Exactly solvable pieces for the spin-1/2 Heisenberg model on the J₁–J₂–J₃ square lattice, J = (1, 1/2, 2/3)

Spins 1/2 sit on the infinite J₁–J₂–J₃ square lattice. Its 2D cell has one site (A), and A(1,0) is A shifted by (1,0) cells. Each cell's six bonds form three symmetry classes:
class 1, J₁ = 1: A–A(1,0), A–A(0,1) (first neighbours, making a connected net)
class 2, J₂ = 1/2: A–A(1,1), A–A(1,−1) (second neighbours, making separate nets)
class 3, J₃ = 2/3: A–A(2,0), A–A(0,2) (third neighbours, making separate nets)
H = Σ J Sᵢ·Sⱼ counts each bond once, with ħ = 1. Bound the ground-state energy per site, e.

Decimal bounds are rounded outwards (lower ones down, upper ones up). Gaps and percentages come from the printed numbers.

Let cₖ be the mean of ⟨S·S⟩ over class k. The classes have 2, 2 and 2 bonds per site, so e = 2c₁ + c₂ + (4/3)c₃. An operator inequality on a small piece, averaged over its symmetry copies, constrains c₁, c₂ and c₃ in any state. Minimizing e under such constraints gives a lower bound. A piece's sites are numbered as listed, and a sum of spins shares its letter with its quantum number.

Single bonds allow −3/4 ≤ c₁, c₂, c₃ ≤ 1/4, so e ≥ −13/4, with the optimum c = (−3/4, −3/4, −3/4).

Stars.
(a) On the eight-arm star {A, A(1,0), A(−1,0), A(0,1), A(0,−1), A(2,0), A(−2,0), A(0,2), A(0,−2)}, K = S₂+…+S₉ and T = S₁+K give S₁·K = (1/2)T(T+1) − (1/2)K(K+1) − 3/8, with minimum −5/2 at (K, T) = (4, 7/2) (next −2 at (3, 5/2), then −3/2 at (2, 3/2)). Its bonds 1–2, 1–3, 1–4, 1–5 (class 1) and 1–6, 1–7, 1–8, 1–9 (class 3) give 4c₁ + 4c₃ ≥ −5/2, which the last optimum's −6 violates.
(b) The eight-arm star {A, A(1,0), A(−1,0), A(0,1), A(0,−1), A(1,1), A(1,−1), A(−1,1), A(−1,−1)} has the levels of (a). Its bonds 1–2, 1–3, 1–4, 1–5 (class 1) and 1–6, 1–7, 1–8, 1–9 (class 2) give 4c₁ + 4c₂ ≥ −5/2, which the last optimum's −6 violates.
(c) On the twelve-arm star {A, A(1,0), A(−1,0), A(0,1), A(0,−1), A(2,0), A(−2,0), A(1,1), A(1,−1), A(−1,1), A(−1,−1), A(0,2), A(0,−2)}, K = S₂+…+S₁₃ and T = S₁+K give S₁·K = (1/2)T(T+1) − (1/2)K(K+1) − 3/8, with minimum −7/2 at (K, T) = (6, 11/2) (next −3 at (5, 9/2), then −5/2 at (4, 7/2)). Its four class-1, four class-2 and four class-3 bonds give 4c₁ + 4c₂ + 4c₃ ≥ −7/2, which the last optimum's −9 violates.
By (a), (b) and (c), e = (1/4)(4c₁ + 4c₃) + (1/6)(4c₁ + 4c₂) + (1/12)(4c₁ + 4c₂ + 4c₃) ≥ −5/8 − 5/12 − 7/24 = −4/3, now at c = (−3/8, −1/4, −1/4).

Simplices.
(d) On the triangle {A, A(1,0), A(−1,0)}, T = S₁+S₂+S₃ gives S₁·S₂ + S₁·S₃ + S₂·S₃ = (1/2)T(T+1) − 9/8, with minimum −3/4 at T = 1/2 (next 3/4 at 3/2). Its bonds 1–2, 1–3 (class 1) and 2–3 (class 3) give 2c₁ + c₃ ≥ −3/4, which the last optimum's −1 violates.
(e) On the 5-site simplex {A, A(1,0), A(−1,0), A(0,1), A(0,−1)}, T = S₁+…+S₅ gives (the sum of all pairs' products among S₁, S₂, S₃, S₄, S₅) = (1/2)T(T+1) − 15/8, with minimum −3/2 at T = 1/2 (next 0 at 3/2, then 5/2 at 5/2). Its bonds 1–2, 1–3, 1–4, 1–5 (class 1), 2–4, 2–5, 3–4, 3–5 (class 2) and 2–3, 4–5 (class 3) give 4c₁ + 4c₂ + 2c₃ ≥ −3/2, which the last optimum's −3 violates.
The new optimum also rests on a piece of an earlier kind.
(f) On the four-arm star {A, A(2,0), A(−2,0), A(0,2), A(0,−2)}, K = S₂+S₃+S₄+S₅ and T = S₁+K give S₁·K = (1/2)T(T+1) − (1/2)K(K+1) − 3/8, with minimum −3/2 at (K, T) = (2, 3/2) (next −1 at (1, 1/2), then 0 at (0, 1/2)). Its four bonds of class 3 give 4c₃ ≥ −3/2, which the last optimum's −1 satisfies.
By (f), (d) and (e), e = (1/12)(4c₃) + (1/2)(2c₁ + c₃) + (1/4)(4c₁ + 4c₂ + 2c₃) ≥ −1/8 − 3/8 − 3/8 = −7/8, now at c = (−3/16, 0, −3/8).

Complete multipartite pieces gain nothing, as c = (−3/16, 0, −3/8) still satisfies all 23 inequalities kept for these pieces, which aren't listed here.

Pieces with weighted inner bonds.
(g) On the four-triangle windmill {A, A(1,0), A(2,0), A(−1,0), A(−2,0), A(0,1), A(0,2), A(0,−1), A(0,−2)}, K = S₂+S₃, L = S₄+S₅, M = S₆+S₇, N = S₈+S₉, P = K+L+M+N and T = S₁+P give 2S₁·P + S₈·S₉ + S₆·S₇ + S₄·S₅ + S₂·S₃ = T(T+1) − P(P+1) + (1/2)N(N+1) + (1/2)M(M+1) + (1/2)L(L+1) + (1/2)K(K+1) − 15/4, with minimum −4 at (K, L, M, N, P, T) = (0, 0, 0, 1, 1, 1/2), (0, 0, 1, 1, 2, 3/2), (0, 1, 1, 1, 3, 5/2) and (1, 1, 1, 1, 4, 7/2) (next −3), up to swapping like groups of sites. Its eight class-1 and four class-3 bonds, counted with their weights, give 12c₁ + 8c₃ ≥ −4, which the last optimum's −21/4 violates.
(h) The four-triangle windmill {A, A(2,0), A(1,1), A(−2,0), A(−1,−1), A(1,−1), A(0,−2), A(−1,1), A(0,2)} has the levels of (g). Its eight class-2 and four class-3 bonds, counted with their weights, give 12c₂ + 8c₃ ≥ −4, which the last optimum's −3 satisfies.
By (e), (g) and (h), e = (1/5)(4c₁ + 4c₂ + 2c₃) + (1/10)(12c₁ + 8c₃) + (1/60)(12c₂ + 8c₃) ≥ −3/10 − 2/5 − 1/15 = −23/30, now at c = (−1/10, −1/10, −7/20).

Trial states give upper bounds.
Point the spins in a plane, and turn them by 105° and 105° per cell along the two axes. Then c₁ = (1/4)cos 105°, c₂ = (1/8)cos 0° + (1/8)cos 150° and c₃ = (1/4)cos 150°, so e ≤ −0.4013.
Or isolate the tetrahedron {A, A(1,1), A(1,0), A(0,1)}, repeated by (2,0) and (0,2). Rotation-averaged ground states make all other bonds vanish. On {A, A(1,1), A(1,0), A(0,1)}, K = S₁+S₂, L = S₃+S₄ and T = K+L give K·L + (1/2)S₃·S₄ + (1/2)S₁·S₂ = (1/2)T(T+1) − (1/4)L(L+1) − (1/4)K(K+1) − 3/4, with minimum −7/4 at (K, L, T) = (1, 1, 0). So e ≤ (−7/4)/4 = −7/16 = −0.4375.

Each row keeps the pieces above it, except in the last column. Gaps run from the exact fractions above to the −7/16 of the product of pieces, relative to its magnitude.
pieces added | inequalities kept for these pieces (the strongest for each left side) | e ≥ | gap | e ≥ from these and single bonds
single bonds | 6 | −3.2500 | 643% | −3.2500
stars | 22 | −1.3334 | 205% | −1.3334
simplices | 5 | −0.8750 | 100% | −1.0000
complete multipartite pieces | 23 | −0.8750 | 100% | −1.1667
pieces with weighted inner bonds | 406 | −0.7667 | 75% | −0.7835
The last column also rests on:
  4c₃ ≥ −2, from equal weights on the square {A, A(2,2), A(2,0), A(0,2)} (opposite corners first)
  4c₁ + 2c₂ + 2c₃ ≥ −2, from equal weights on the square pyramid {A(1,0), A, A(1,1), A(2,0), A(1,−1)}
  18c₁ + 10c₂ + 8c₃ ≥ −6, from weights 6 (1–2), 3 (1–3, 1–4, 1–5, 1–6, 2–3, 2–4, 2–5, 2–6) and 2 (4–5, 4–6, 5–6) on the 6-site piece {A, A(1,0), A(2,0), A(−1,0), A(0,1), A(0,−1)}
  10c₁ + 17c₂ + 9c₃ ≥ −6, from weights 6 (1–2), 3 (1–3, 1–4, 1–5, 1–6, 2–3, 2–4, 2–5, 2–6) and 2 (4–5, 4–6, 5–6) on the 6-site piece {A, A(1,1), A(−1,1), A(1,0), A(2,0), A(1,−1)}
  for simplices, e = (1/3)c₃ + (1/2)(2c₁ + c₃) + (1/4)(4c₁ + 4c₂ + 2c₃) ≥ −1/4 − 3/8 − 3/8 = −1
  for complete multipartite pieces, e = (1/12)(4c₃) + (1/2)(4c₁ + 2c₂ + 2c₃) ≥ −1/6 − 1 = −7/6
  for pieces with weighted inner bonds, e = (7/274)(18c₁ + 10c₂ + 8c₃) + (6/137)(10c₁ + 17c₂ + 9c₃) + (151/1644)(12c₁ + 8c₃) ≥ −21/137 − 36/137 − 151/411 = −322/411
Of the inequalities kept in all rows together, 444 aren't printed above, as no bound in the table needs them.

So −0.7667 ≤ e ≤ −0.4375. The product of pieces, with c = (−1/4, 1/16, 0), leaves slack 3/4 in (e), 1 in (g) and 19/4 in (h). Multiplied by 1/5, 1/10 and 1/60, that is 46%, 30% and 24% of the gap of 79/240. With e ≤ −7/16, single bonds and the lettered inequalities force −0.500 ≤ c₁ ≤ 0.073; −0.320 ≤ c₂ ≤ 0.230; c₃ ≥ −0.375.

Varying J₂ alone also uses:
  8c₂ + 2c₃ ≥ −5/2, from weights 2 (1–2, 1–3, 1–4, 1–5) and 1 (2–3, 4–5) on the bow tie {A, A(1,1), A(−1,1), A(1,−1), A(−1,−1)}
  7c₂ + 4c₃ ≥ −9/4, from weights 3 (1–2) and 1 (1–3, 1–4, 1–5, 1–6, 2–3, 2–4, 2–5, 2–6) on the 6-site piece {A, A(1,1), A(2,0), A(1,−1), A(−1,1), A(0,2)}
  24c₁ + 20c₂ + 6c₃ ≥ −17/2, from weights 6 (1–2), 3 (1–3, 1–4, 1–5, 1–6, 1–7, 1–8, 2–3, 2–4, 2–5, 2–6, 2–7, 2–8) and 2 (3–4, 3–5, 6–7, 6–8) on the 8-site piece {A, A(1,0), A(−1,0), A(0,1), A(0,−1), A(2,0), A(1,1), A(1,−1)}
The bound is then a broken line:
J₂ | optimal c | e ≥
0 to 5/4 | (−1/10, −1/10, −7/20) | −2/3 − (1/5)J₂
5/4 to 31/24 | (−1/16, −1/4, −1/8) | −7/24 − (1/2)J₂
31/24 to 5/3 | (−1/18, −11/36, −1/36) | −4/27 − (11/18)J₂
5/3 to 2 | (−1/10, −7/20, 3/20) | −(7/10)J₂